Weighted cluster bounds for the spinless t–V model on the plaquette ladder at n = 1/2

Spinless fermions move on an infinite one-dimensional lattice with sites A, B, C and D in each cell. Each cell's bonds, with the far end's cell offset in brackets, are of three types:
  α (in plaquettes): A–B, C–D, with t = 1, V = 2
  β (in plaquettes): A–C, B–D, with t = 1, V = 2
  γ (between plaquettes): B–A(1), D–C(1), with t = 0.3, V = 0.6
Each site has three bonds.

  H = Σ_bonds [−t T_ij + V q_i q_j],

with T_ij = c†_i c_j + h.c. and q_i = n_i − ½. There are n = 1/2 fermions per site, or 2 per cell, and e is the ground-state energy per site. How well do clusters of 2 to 14 sites bound e from below?

Bounds are rounded outwards (lower ones down, upper ones up). Unless stated otherwise, gaps and percentages come from the printed numbers.

Single bonds. First write H as a sum of two-site operators h.
  α, 2 per cell: h = −T_12 + 2 q_1 q_2. With N = 0 to 2 fermions the lowest levels are 0.5, −1.5 and 0.5.
  β, 2 per cell: the same h as α.
  γ, 2 per cell: h = −0.3 T_12 + 0.6 q_1 q_2. The levels are 0.15, −0.45 and 0.15.
The minima add, so e ≥ [2 × (−1.5) + 2 × (−1.5) + 2 × (−0.45)]/4 = −1.7250.

Upper bounds come from trial states. Uncorrelated sites, filled at random, have energy 0. A Hartree–Fock state (densities that differ by up to 0.76 on equivalent sites) gives e ≤ −0.858167. A matrix-product state of bond dimension 16 gives e ≤ −0.858909. A gap is the distance from a lower bound to −0.858909, relative to the energy 0.858909 gained over the uncorrelated sites.

Anderson's clusters. Averaging a ground state over the lattice's symmetries keeps its energy and gives equivalent terms equal means. All sites are equivalent. So if a cluster operator h has the same total coefficient, for each type of term, as one cell of H, then 4e = ⟨h⟩, which is at least the lowest level λ of h over all sectors of particle number. Particle–hole symmetry makes a chemical potential unnecessary. A cluster's means refer to the lowest state of h, or to a mixture if there are several. Several clusters (I, II, …) may share h, and then their λ add. In equal sharing, each of them counts once for every symmetric copy that it has per cell. The table gives the lower bound on e when each total is shared equally, and when the shares are optimized. Sites are named by position, so B1 is site B of cell 1.
row | sites | shape | bonds | largest sector | equal weights | optimized | gap | seconds
(a) | A0 B0 C0; B0 D0 A1 | path; path | 1α 1β; 1β 1γ | 3 | −1.225958 | −1.164492 | 36% | <0.1
(b) | A0 B0 D0 A1 | star | 1α 1β 1γ | 6 | −1.039143 | −1.039143 | 21% | <0.1
(c) | A0 B0 C0 D0 A1 | 4-ring, one dangling site | 2α 2β 1γ | 10 | −0.909270 | −0.893964 | 4.1% | <0.1
(d) | A0 B0 C0 D0 A1 C1 | two 4-rings | 2α 3β 2γ | 20 | −1.043520 | −0.881357 | 2.6% | <0.1
(e) | A0 B0 C0 D0 A1 B1 C1 | two 4-rings, one dangling site | 3α 3β 2γ | 35 | −0.919225 | −0.872737 | 1.6% | 0.1
(f) | A0 B0 C0 D0 A1 B1 C1 D1 | three 4-rings | 4α 4β 2γ | 70 | −0.878767 | −0.866015 | 0.83% | <0.1
(g) | A0 B0 C0 D0 A1 B1 C1 D1 A2 | three 4-rings, one dangling site | 4α 4β 3γ | 126 | −0.873124 | −0.863350 | 0.52% | 0.3
(h) | A0 B0 C0 D0 A1 B1 C1 D1 A2 C2 | four 4-rings | 4α 5β 4γ | 252 | −0.953431 | −0.860730 | 0.21% | 0.6
(i) | A0 B0 C0 D0 A1 B1 C1 D1 A2 B2 C2 D2 | five 4-rings | 6α 6β 4γ | 924 | −0.865192 | −0.859831 | 0.11% | 0.6
(j) | A0 B0 C0 D0 A1 B1 C1 D1 A2 B2 C2 D2 A3 C3 | six 4-rings | 6α 7β 6γ | 3432 | −0.917660 | −0.859418 | 0.059% | 5
With equal weights (d), (e), (h) and (j) each lose to some smaller cluster. Optimized, (g) with 9 sites beats every equal-weight row.

Number the sites as listed, from 1. Row (a) has bonds α 12, β 13 in I and β 12, γ 13 in II. Its optimized weights round to
  h on I = −2 T_12 − 1.54 T_13 + 4 q_1 q_2 + 3.08 q_1 q_3.
  h on II = −0.46 T_12 − 0.6 T_13 + 0.92 q_1 q_2 + 1.2 q_1 q_3.
With 0, 1, 2, … fermions the lowest levels are about 1.77, −3.584, −3.584, 1.77 on I; 0.53, −1.074, −1.074, 0.53 on II. The proved minima give e ≥ [−3.584277 − 1.073692]/4 ≥ −1.164493. Keeping more decimals of the minima gives −1.164492.

Row (c) has bonds α 12 34, β 13 24, γ 25. Its optimized weights round to
  h = −1.14 T_12 − 0.86 T_34 − 0.86 T_13 − 1.14 T_24 − 0.6 T_25 + 3.78 q_1 q_2 + 0.22 q_3 q_4 + 0.22 q_1 q_3 + 3.78 q_2 q_4 + 1.2 q_2 q_5.
The levels are about 2.30, −3.02, −3.576, −3.576, −3.02, 2.30. The proved minimum gives e ≥ −3.575869/4 ≥ −0.893968. A separate certificate, not shown, has less rounded coefficients, and its own minimum over all particle numbers gives −0.893964.

Row (d) has bonds α 12 34, β 13 24 56, γ 25 46. Its optimized weights round to
  h = −2(T_12 + T_34)/2 − 0.86 T_13 − 1.04 T_24 − 0.1 T_56 − 0.6(T_25 + T_46)/2 + 4(q_1 q_2 + q_3 q_4)/2 + 0.75 q_1 q_3 + 3.89 q_2 q_4 − 0.64 q_5 q_6 + 1.2(q_2 q_5 + q_4 q_6)/2.
The levels are about 2.30, −2.41, −3.527, −3.525, −3.527, −2.41, 2.30. The proved minimum gives e ≥ −3.526716/4 = −0.881679. A separate certificate with less rounded coefficients gives −0.881357.

Row (g) has bonds α 12 34 56 78, β 13 24 57 68, γ 25 47 69. In its certificate, h is the sum over rows of the coefficient times the average of the operators.
operators | equal share | mean at equal shares (uncertified) | optimized coefficient, rounded
T_ij on α bonds, total −2:
  T_12 | 1/4 | 0.44 | −0.34
  T_34 | 1/4 | 0.44 | −0.34
  T_56 | 1/4 | 0.39 | −0.66
  T_78 | 1/4 | 0.47 | −0.66
T_ij on β bonds, total −2:
  T_13 | 1/4 | 0.48 | −0.27
  T_24 | 1/4 | 0.37 | −0.41
  T_57 | 1/4 | 0.40 | −0.73
  T_68 | 1/4 | 0.42 | −0.59
T_ij on γ bonds, total −0.6:
  T_25 | 1/3 | 0.17 | −0.28
  T_47 | 1/3 | 0.16 | −0.22
  T_69 | 1/3 | 0.36 | −0.1
q_i q_j on α bonds, total 4:
  q_1 q_2 | 1/4 | −0.18 | 0.78
  q_3 q_4 | 1/4 | −0.18 | 0.44
  q_5 q_6 | 1/4 | −0.18 | 2
  q_7 q_8 | 1/4 | −0.19 | 0.78
q_i q_j on β bonds, total 4:
  q_1 q_3 | 1/4 | −0.19 | −0.5
  q_2 q_4 | 1/4 | −0.18 | 1.74
  q_5 q_7 | 1/4 | −0.18 | 2.34
  q_6 q_8 | 1/4 | −0.18 | 0.42
q_i q_j on γ bonds, total 1.2:
  q_2 q_5 | 1/3 | −0.16 | 0.55
  q_4 q_7 | 1/3 | −0.14 | 0.61
  q_6 q_9 | 1/3 | −0.19 | 0.04
The levels are about 2.30, −0.95, −2.66, −3.38, −3.454, −3.454, −3.38, −2.66, −0.95, 2.30. The proved minimum gives e ≥ −3.453502/4 ≥ −0.863376. A separate certificate with less rounded coefficients gives −0.863350. Equal weights let ⟨T_69⟩ exceed ⟨T_47⟩ by 0.20, and the optimum brings both to about 0.17.

Reweighting (g) gains 0.009774, or 69% of its gap at equal weights. By the unrounded bounds of separate runs, reweighting only q_i q_j gives 58% of that gain and only T_ij gives 39%.

The gap 0.004441 of (g) splits among the terms of H by the difference of their uncertified means:
term | coefficient per site | mean in the bound | in the best trial state | part of the gap
T_ij on α bonds | −0.5 | 0.43816 | 0.43628 | 0.0009
T_ij on β bonds | −0.5 | 0.41752 | 0.41244 | 0.0025
T_ij on γ bonds | −0.15 | 0.16757 | 0.11038 | 0.0086
q_i q_j on α bonds | 1 | −0.18499 | −0.18891 | −0.0039
q_i q_j on β bonds | 1 | −0.18186 | −0.18516 | −0.0033
q_i q_j on γ bonds | 0.3 | −0.14507 | −0.14643 | −0.0004

Result: −0.859418 ≤ e ≤ −0.858909, a gap of 0.059%. The lower bound comes from row (j), by a separate certificate that is not shown.